Casimir bounds for Cr₈V₂ as a polyhedron of 14 triangles and 1 quadrilateral

Sites 1, 3 are V⁴⁺ (s = 1/2); sites 2, 4…10 are Cr³⁺ (s = 3/2). H = Σ J Sᵢ·Sⱼ over 23 bonds (model values, cm⁻¹):
J = 20 on 1–2, 1–4, 1–5, 2–3, 3–4, 3–9
J = 6 on the path 4–5–…–10, 2–5, 2–8, 2–9, 4–6, 4–9, 5–7, 5–8, 6–9, 6–10, 7–10, 8–10
Bound E₀, the lowest of its 262,144 energies, by splitting H into solvable pieces.

Bounds are rounded outwards (lower ones down, upper ones up). Gaps, the slack and its shares come from the printed numbers.

If H is a sum of pieces, E₀ is at least the sum of their lowest eigenvalues. S(A) sums the spins on the sites A, so S(A)² = Σ s(s+1) + 2Σ Sᵢ·Sⱼ. Two such spins of sizes a and b, coupled to c (written a ⊗ b → c), have S(A)·S(B) = [c(c+1) − a(a+1) − b(b+1)]/2. Images are under the 4 symmetries generated by (2 4)(6 8) and (1 3)(5 9)(7 10).

Minimizing each bond, E₀ ≥ −6×20×(1/2)×(3/2 + 1) − 17×6×(3/2)×(3/2 + 1) = −532.5. That would need S₅·S(1,2,4,6,7,8) = −1.25 − 5×3.75 = −20, below its minimum −13.5.

A star is a site with some of its neighbours. A linear program shares the couplings among stars:
  3 S₅·S(1,2,4,6,7,8) ≥ −3×(3/2)×(8 + 1) = −40.5; likewise S₉·S(2,3,4,6,8,10)
  3 S₂·S(1,3,5,8,9) ≥ −3×(3/2)×(11/2 + 1) = −29.25; likewise S₄·S(1,3,5,6,9)
  3 S₆·S(4,5,7,9,10) ≥ −3×(3/2)×(15/2 + 1) = −38.25; likewise S₈·S(2,5,7,9,10)
  3 S₇·S(5,6,8,10) ≥ −3×(3/2)×(6 + 1) = −31.5; likewise S₁₀·S(6,7,8,9)
  17 S₁·S(2,4,5) ≥ −17×(1/2)×(9/2 + 1) = −46.75; likewise S₃·S(2,4,9)
Pairs in several pieces get their full J: 17 + 3 = 20 on 1–2, 1–5; 2×3 = 6 on 2–5, 2–8, 5–6, 5–7, 6–7, 7–10 (and pairs equivalent by symmetry). So E₀ ≥ −2×40.5 − 2×29.25 − 2×38.25 − 2×31.5 − 2×46.75 = −372.5. No weights do better: ⟨Sᵢ·Sⱼ⟩ = −0.75 on 1–2, 1–4, 2–3, 3–4; −1.25 on 1–5, 3–9; −2.75 on 2–5, 2–8, 2–9, 4–5, 4–6, 4–9, 6–7, 6–10, 7–8, 7–10, 8–10; −2.25 on 5–6, 5–7, 5–8, 6–9, 8–9, 9–10 obeys all such inequalities at this energy. But it makes S(6,7,10)² = 11.25 + 2×(−3×2.75) = −5.25, below its minimum 0.75.

Adding triangles:
  14 S₁·S(2,4,5) ≥ −14×(1/2)×(9/2 + 1) = −38.5; likewise S₃·S(2,4,9)
  3 S₁·S(2,4) ≥ −3×(1/2)×(3 + 1) = −6; likewise S₃·S(2,4)
  1.5 S(1,2,5)² ≥ 1.5×(1/2)×(3/2) = 1.125; likewise S(1,4,5)², S(2,3,9)² and S(3,4,9)²
  1.5 S(2,5,8)² ≥ 1.5×(1/2)×(3/2) = 1.125; likewise S(2,8,9)², S(4,5,6)² and S(4,6,9)²
  1.5 S(5,6,7)² ≥ 1.5×(1/2)×(3/2) = 1.125; likewise S(5,7,8)², S(6,9,10)² and S(8,9,10)²
  1.5 S(6,7,10)² ≥ 1.5×(1/2)×(3/2) = 1.125; likewise S(7,8,10)²
Pairs in several pieces get their full J: 14 + 2×3 = 20 on 1–2, 1–5; 2×3 = 6 on 2–5, 2–8, 5–6, 5–7, 6–7, 7–10 (and pairs equivalent by symmetry). Subtract the squares' s(s+1) terms, 6×0.75 + 57×3.75 = 218.25. So E₀ ≥ −2×38.5 − 2×6 + 4×1.125 + 4×1.125 + 4×1.125 + 2×1.125 − 218.25 = −291.5. Bicliques such as S(2,4)·S(1,3,5,9) gain nothing.

S(A)², S(B)² and S(A)·S(B) commute, so mixed pieces are solvable too, bonded or not:
  6 S₆·S(4,5,7,9,10) + 1.1 S(4,5,7,9,10)² is least at 3/2 ⊗ 7/2 → 2: 6×(−6.75) + 1.1×15.75 = −23.175 [2 images]
  18.4 S₁·S(2,4,5) + 1.35 S(2,4,5)² is least at 1/2 ⊗ 5/2 → 2: 18.4×(−1.75) + 1.35×8.75 = −20.3875 [2 images]
  −2.2 S₅·S(3,9,10) + 0.8 S(3,9,10)² is least at 3/2 ⊗ 3/2 → 3: −2.2×2.25 + 0.8×3.75 = −1.95 [2 images]
  −1.1 S₇·S(1,2,9) + 0.55 S(1,2,9)² is least at 3/2 ⊗ 3/2 → 3: −1.1×2.25 + 0.55×3.75 = −0.4125 [4 images]
  −1.1 S₂·S(7,10) + 0.4 S(7,10)² is least at 3/2 ⊗ 2 → 7/2: −1.1×3 + 0.4×6 = −0.9 [2 images]
  0.5 S₁·S₂ ≥ −0.5×(1/2)×(3/2 + 1) = −0.625; likewise S₁·S₄, S₂·S₃ and S₃·S₄
  0.6 S₁·S₇ ≥ −0.6×(1/2)×(3/2 + 1) = −0.75; likewise S₃·S₁₀
  −5.4 S₂·S₄ ≥ −5.4×(3/2)×(3/2) = −12.15
Pairs in several pieces get their full J: 18.4 + 1.1 + 0.5 = 20 on 1–2; 18.4 + 1.6 = 20 on 1–5; 1.6 + 0.6 − 2×1.1 = 0 on 1–7; 2×1.1 − 2.2 = 0 on 1–9; 2×2.7 − 5.4 = 0 on 2–4; 2.7 + 2.2 + 1.1 = 6 on 2–5; 2.2 − 2×1.1 = 0 on 2–7; 2×2.2 + 1.6 = 6 on 5–7; 2×2.2 − 2×2.2 = 0 on 5–9; 2×2.2 − 2×1.1 − 2.2 = 0 on 5–10; 2×2.2 + 2×0.8 = 6 on 7–10 (and pairs equivalent by symmetry). Subtract the squares' s(s+1) terms, 28.3×3.75 + 3.8×0.75 = 108.975. So E₀ ≥ −2×23.175 − 2×20.3875 − 2×1.95 − 4×0.4125 − 2×0.9 − 4×0.625 − 2×0.75 − 12.15 − 108.975 = −219.6.

Any state's mean energy bounds E₀ from above. A collinear state with 2, 4, 5, 7, 9 down frustrates 2–5, 2–9, 4–5, 4–9, 5–7, 6–10, 8–10 and gives −6×15 − 10×13.5 + 7×13.5 = −130.5. In a coupled state Sᵢ acts as gᵢS(A) (projection theorem), with g = 1 at first. Joining A to B adds the energy K times the product S(A)·S(B), where K = Σ J gᵢgⱼ over the bonds between them:
  Align S(2,4) to 3: g = 1/2.
  Align S(5,10) to 3: g = 1/2.
  Align S(6,8) to 3: g = 1/2.
  S₁ with S(2,4), 1/2 ⊗ 3 → 5/2: product (8.75 − 0.75 − 12)/2 = −2, K = 2×20×(1/2) = 20, energy −40; g scales by (0.75 − 2)/8.75 = −1/7 and 8/7.
  S(1,2,4) with S₉, 5/2 ⊗ 3/2 → 3: product (12 − 8.75 − 3.75)/2 = −0.25, K = 2×6×(4/7) = 48/7, energy −12/7; g scales by (8.75 − 0.25)/12 = 17/24 and 7/24.
  S(1,2,4,9) with S₃, 3 ⊗ 1/2 → 5/2: product (8.75 − 12 − 0.75)/2 = −2, K = 2×20×(17/42) + 20×(7/24) = 925/42, energy −925/21; g scales by (12 − 2)/8.75 = 8/7 and −1/7.
  S(1,2,3,4,9) with S₇, 5/2 ⊗ 3/2 → 4: product (20 − 8.75 − 3.75)/2 = 3.75, K = 0, energy 0; g scales by (8.75 + 3.75)/20 = 5/8 and 3/8.
  S(1,2,3,4,7,9) with S(5,10), 4 ⊗ 3 → 4: product (20 − 20 − 12)/2 = −6, K = 20×(−85/1176)×(1/2) + 2×6×(85/294)×(1/2) + 2×6×(3/8)×(1/2) + 6×(5/24)×(1/2) = 653/168, energy −653/28; g scales by (20 − 6)/20 = 7/10 and 3/10.
  S(1…5,7,9,10) with S(6,8), 4 ⊗ 3 → 1: product (2 − 20 − 12)/2 = −15, K = 2×6×(17/84)×(1/2) + 4×6×(3/20)×(1/2) + 2×6×(21/80)×(1/2) + 2×6×(7/48)×(1/2) = 153/28, energy −2295/28.
So E₀ ≤ −40 − 12/7 − 925/21 − 653/28 − 2295/28 = −4012/21, with S = 1.

method | certified E₀ | relative gap to −204.75
23 bonds | ≥ −532.50 | 160%
+ 248 stars | ≥ −372.50 | 82%
+ 14 triangles | ≥ −291.50 | 42%
+ 45 bicliques | ≥ −291.50 | 42%
19 pieces as above | ≥ −219.60 | 7.3%
best mixed pieces found (0.6 s) | ≥ −216.69 | 5.8%
SDP, ⟨O†O⟩ ≥ 0 for O linear in the spins (19 moments, <0.1 s) | ≥ −303.51 | 48%
SDP, O quadratic (313 moments, 0.2 s) | ≥ −211.67 | 3.4%
collinear | ≤ −130.50 | 36%
coupled | ≤ −191.04 | 6.7%
matrix-product state (80 multiplets kept, S = 1, 1 s) | ≤ −204.75 | 0

Uncertified ⟨Sᵢ·Sⱼ⟩, averaged over images, in the matrix-product state (coupled state in brackets): −0.88 (−0.90) on 1–2, −0.21 (−0.18) on 1–5, −0.84 (−0.51) on 2–5, −1.29 (−1.52) on 2–8, −1.57 (−1.11) on 5–6, −0.95 (−0.88) on 5–7, −1.31 (−1.55) on 6–7, −1.64 (−1.13) on 7–10. The last split's slack, −204.75 + 219.6 = 14.85, divides among its pieces by how far their means in that state (from unrounded correlations) exceed their minima:
piece | mean | minimum | share with images
−1.1 S₇·S(1,2,9) + 0.55 S(1,2,9)² | 0.64 | −0.4125 | 28%
−2.2 S₅·S(3,9,10) + 0.8 S(3,9,10)² | −0.5 | −1.95 | 20%
−1.1 S₂·S(7,10) + 0.4 S(7,10)² | 0.09 | −0.9 | 13%
6 S₆·S(4,5,7,9,10) + 1.1 S(4,5,7,9,10)² | −22.21 | −23.175 | 13%
18.4 S₁·S(2,4,5) + 1.35 S(2,4,5)² | −19.69 | −20.3875 | 9%
0.6 S₁·S₇ | −0.07 | −0.75 | 9%
0.5 S₁·S₂ | −0.44 | −0.625 | 5%
−5.4 S₂·S₄ | −11.86 | −12.15 | 2%
Rounding makes the shares total 99%.